Moment hierarchy for the spin-3/2 Heisenberg model on an eight-coordinated tetragonal net, J = (1, 0.4)

Spins 3/2 sit on an infinite eight-coordinated tetragonal net. Its 3D cell has two sites (A1, A2), and A1(0,0,1) is A1 shifted by (0,0,1) cells. Each cell's eight bonds form two symmetry classes:
class 1, J₁ = 1: A1–A1(0,0,1), A1–A1(1,1,1), A2–A2(1,0,1), A2–A2(0,1,1) (making sheets)
class 2, J₂ = 0.4: A1–A2, A1–A2(−1,0,0), A1–A2(0,1,0), A1–A2(−1,1,0) (making sheets)
H = Σ J Sᵢ·Sⱼ counts each bond once, with ħ = 1. Bound the ground-state energy per site, e.

Bounds and proved ranges are rounded outwards (lower ends down, upper ends up), and a tiny safety margin can shift even round values. Gaps and percentages come from the printed numbers.

Let c₁, c₂ be the means of ⟨S·S⟩ over each class. Then e = 2c₁ + 0.8 c₂. Squares give a first bound. Their four-spin terms cancel by S×S = iS, and an unbonded pair is given its extreme S·S.
Let S be A1's spin, and L₁ the sum over A1(0,0,1), A1(0,0,−1), A1(1,1,1), A1(−1,−1,−1) and L₂ the sum over A2, A2(−1,0,0), A2(0,1,0), A2(−1,1,0). For U = −9.16 S − 1.5 L₁ − 0.58 L₂ + iS×(L₁ + 0.39 L₂) and V = 13.73 + S·(L₁ + 0.39 L₂),
  0 ≤ U†·U + V² = 503.1589 + 69.26 S·L₁ + 27.8753 S·L₂ + 6L₁² + 4.665 L₁·L₂ + 0.906775 L₂².
On average S·L₁ = 4c₁, S·L₂ = 4c₂, L₁² ≤ 42, L₁·L₂ ≤ 36 and L₂² ≤ 42, so 277.04 c₁ + 111.5012 c₂ ≥ −961.18345.
Multiplying by 0.007175 gives e ≥ −6.8965 + R, with the remainder R = 0.01224 c₁ − 0.00003 c₂ (rounded away from zero). Since c₁ ≥ −15/4 and c₂ ≤ 9/4, R ≥ −0.04597. So e ≥ −6.9425.

Any state bounds e from above. These repeat a unit along the given cell vectors, perhaps with commuting or disjoint gates on top, so that interval arithmetic can evaluate them on the infinite lattice.
optimized unit | repeated by | e ≤
four unentangled spins | (1,1,2) (1,0,0) (0,1,0) | −6.3 + 10⁻⁶
four spins with 16 commuting gates exp(−iθSᶻSᶻ), one a bond, in local axes | (1,1,2) (1,0,0) (0,1,0) | −6.6200
one 8-site, two 6-site and one 4-site cluster | (2,1,2) (1,−1,−2) (0,2,0) | −6.4645
one 8-site cluster joined by four 2-site gates | (1,2,2) (1,0,2) (1,0,0) | −6.5342

The matrix ⟨P†Q⟩ over any list of operators is positive semidefinite in every state. A ground state averaged over symmetries keeps its energy, so entries can be equated under translations and 16 point operations, and many vanish or coincide by spin symmetries and time reversal. Optimizing over the remaining entries, or moments, is a semidefinite program, whose dual certificate is verified in interval arithmetic. The list is centred on A1, with 1 included, and reach is the sum of an operator's sites' distances from the centre, in bonds. For example, with A1, A1(0,0,1), A2 as sites 0 to 2, the matrix's real part, summed over components, includes
P \ Q | S₀ | S₁ | S₂ | iS₀×S₁ | iS₀×S₂
S₀ | 15/4 | c₁ | c₂ | −c₁ | −c₂
S₁ | c₁ | 15/4 | ⟨S₁·S₂⟩ | c₁ | 0
S₂ | c₂ | ⟨S₁·S₂⟩ | 15/4 | 0 | c₂
iS₀×S₁ | −c₁ | c₁ | 0 | 225/16 − c₁ − ⟨(S₀·S₁)²⟩ | (15/4)⟨S₁·S₂⟩ − Re⟨(S₀·S₁)(S₀·S₂)⟩
iS₀×S₂ | −c₂ | 0 | c₂ | (15/4)⟨S₁·S₂⟩ − Re⟨(S₀·S₁)(S₀·S₂)⟩ | 225/16 − c₂ − ⟨(S₀·S₂)²⟩

rung | operators added (how many) | moments | e ≥ | relative gap to −6.6200 | uncertified c₁, c₂ | seconds
1 | Sᵢ to reach 1 (9) | 10 | −10.5001 | 59% | −3.75, −3.75 | <0.1
2 | Sᵢ to reach 2 (41) | 46 | −10.5001 | 59% | −3.75, −3.75 | <0.1
3 | Sᵢ·Sⱼ on bonds to reach 3 (64) | 199 | −10.5001 | 59% | −3.75, −3.75 | <0.1
4 | Sᵢ×Sⱼ on bonds to reach 1 (8) | 199 | −6.9253 | 4.6% | −2.53, −2.33 | <0.1
5 | rank-2 SᵢSⱼ on bonds to reach 1 (8) | 199 | −6.9253 | 4.6% | −2.53, −2.33 | 0.1
6 | products of spins two steps apart to reach 2 (180) | 1093 | −6.7532 | 2.0% | −2.48, −2.25 | 0.9
7 | three-spin products to reach 2 (112) | 1275 | −6.7439 | 1.9% | −2.47, −2.25 | 2
8 | Sᵢ to reach 3 (121); Sᵢ·Sⱼ on bonds to reach 5 (264); Sᵢ×Sⱼ on bonds to reach 3 (64); rank-2 SᵢSⱼ on bonds to reach 3 (64) | 3919 | −6.7038 | 1.3% | −2.45, −2.25 | 28
Rank 2 is the symmetric traceless part of the tensor product, and pairs two steps apart get all three products. Three-spin products live on connected triples, as Sᵢ(Sⱼ·Sₖ) and Sᵢ·(Sⱼ×Sₖ). The levels of a three-arm star require 2c₁ + c₂ ≥ −8.25, but rungs 1, 2 and 3 have −11.25, −11.25 and −11.25. Rung 4 has −7.39.

Starting from rung 7's −6.7439, each group of operators is either dropped or extended by one shell, and the extensions' gains were used to choose rung 8:
operators | e ≥ if dropped | next reach (how many) | moments | e ≥ if extended
Sᵢ | −6.8673 | 3 (121) | 2153 | −6.7095
Sᵢ·Sⱼ on bonds | −6.7538 | 5 (264) | 2604 | −6.7434
Sᵢ×Sⱼ on bonds | −6.7748 | 3 (64) | 2043 | −6.7151
rank-2 SᵢSⱼ on bonds | −6.7439 | 3 (64) | 2043 | −6.7439
products of spins two steps apart | −6.8837 | not run | – | –
three-spin products | −6.7532 | not run | – | –
Dropping products of spins two steps apart costs most, 0.1398 or 113% of that rung's gap. Of the extensions that were run, that of Sᵢ gains most, 0.0344 or 28% of that rung's gap. Adding Sᵢ×Sⱼ on bonds gained 3.5748 at first, but only 0.0309 of that is lost by dropping them now.

Rung 8 raises the −6.9425 worked out above to −6.7038, with a separate certificate that isn't printed. So −6.7038 ≤ e ≤ −6.6200, which is 0.3200 to 0.4038 below the unentangled state's −6.3. Quantum Monte Carlo on 1024 sites at temperature 1/20 gives an uncertified −6.6643 ± 0.0016, 47% of the way from the lower bound to the upper. Minimizing and maximizing a mean under rung 7 and e ≤ −6.6200 bounds it too.
symmetry-averaged mean | rung 8, uncertified | best trial state | proved range
c₁ | −2.454 | −2.414 | −2.531 to −2.340
c₂ | −2.245 | −2.241 | −2.424 to −1.948
S·S on A1–A2(−1,0,−1) (2 steps) | 2.158 | not run | 1.863 to 2.248
S·S on A1–A1(1,0,0) (2 steps) | 2.118 | not run | 1.637 to 2.243
S·S on A1–A1(1,0,1) (3 steps) | −2.135 | not run | −2.446 to −1.478
S·S on A1–A2(1,0,0) (3 steps) | −2.129 | not run | −2.408 to −1.625

At other values of J₂, rung 7 and a state with commuting gates, its repeating unit and angles chosen afresh for each row, give these bounds, beside the rung's uncertified means:
J₂ | e ≥ | e ≤ | relative gap | c₁ | c₂ | S·S on A1–A2(−1,0,−1)
−0.2 | −5.8599 | −5.7252 | 2.4% | −2.52 | 2.05 | −2.09
0 | −5.1156 | −4.8901 | 4.6% | −2.56 | 0.00 | 0.00
0.2 | −5.8651 | −5.7371 | 2.2% | −2.51 | −2.13 | 2.08
0.6 | −7.6580 | −7.5265 | 1.7% | −2.44 | −2.31 | 2.19
0.8 | −8.5928 | −8.4489 | 1.7% | −2.41 | −2.36 | 2.20
1.2 | −10.5004 | −10.3246 | 1.7% | −2.36 | −2.41 | 2.20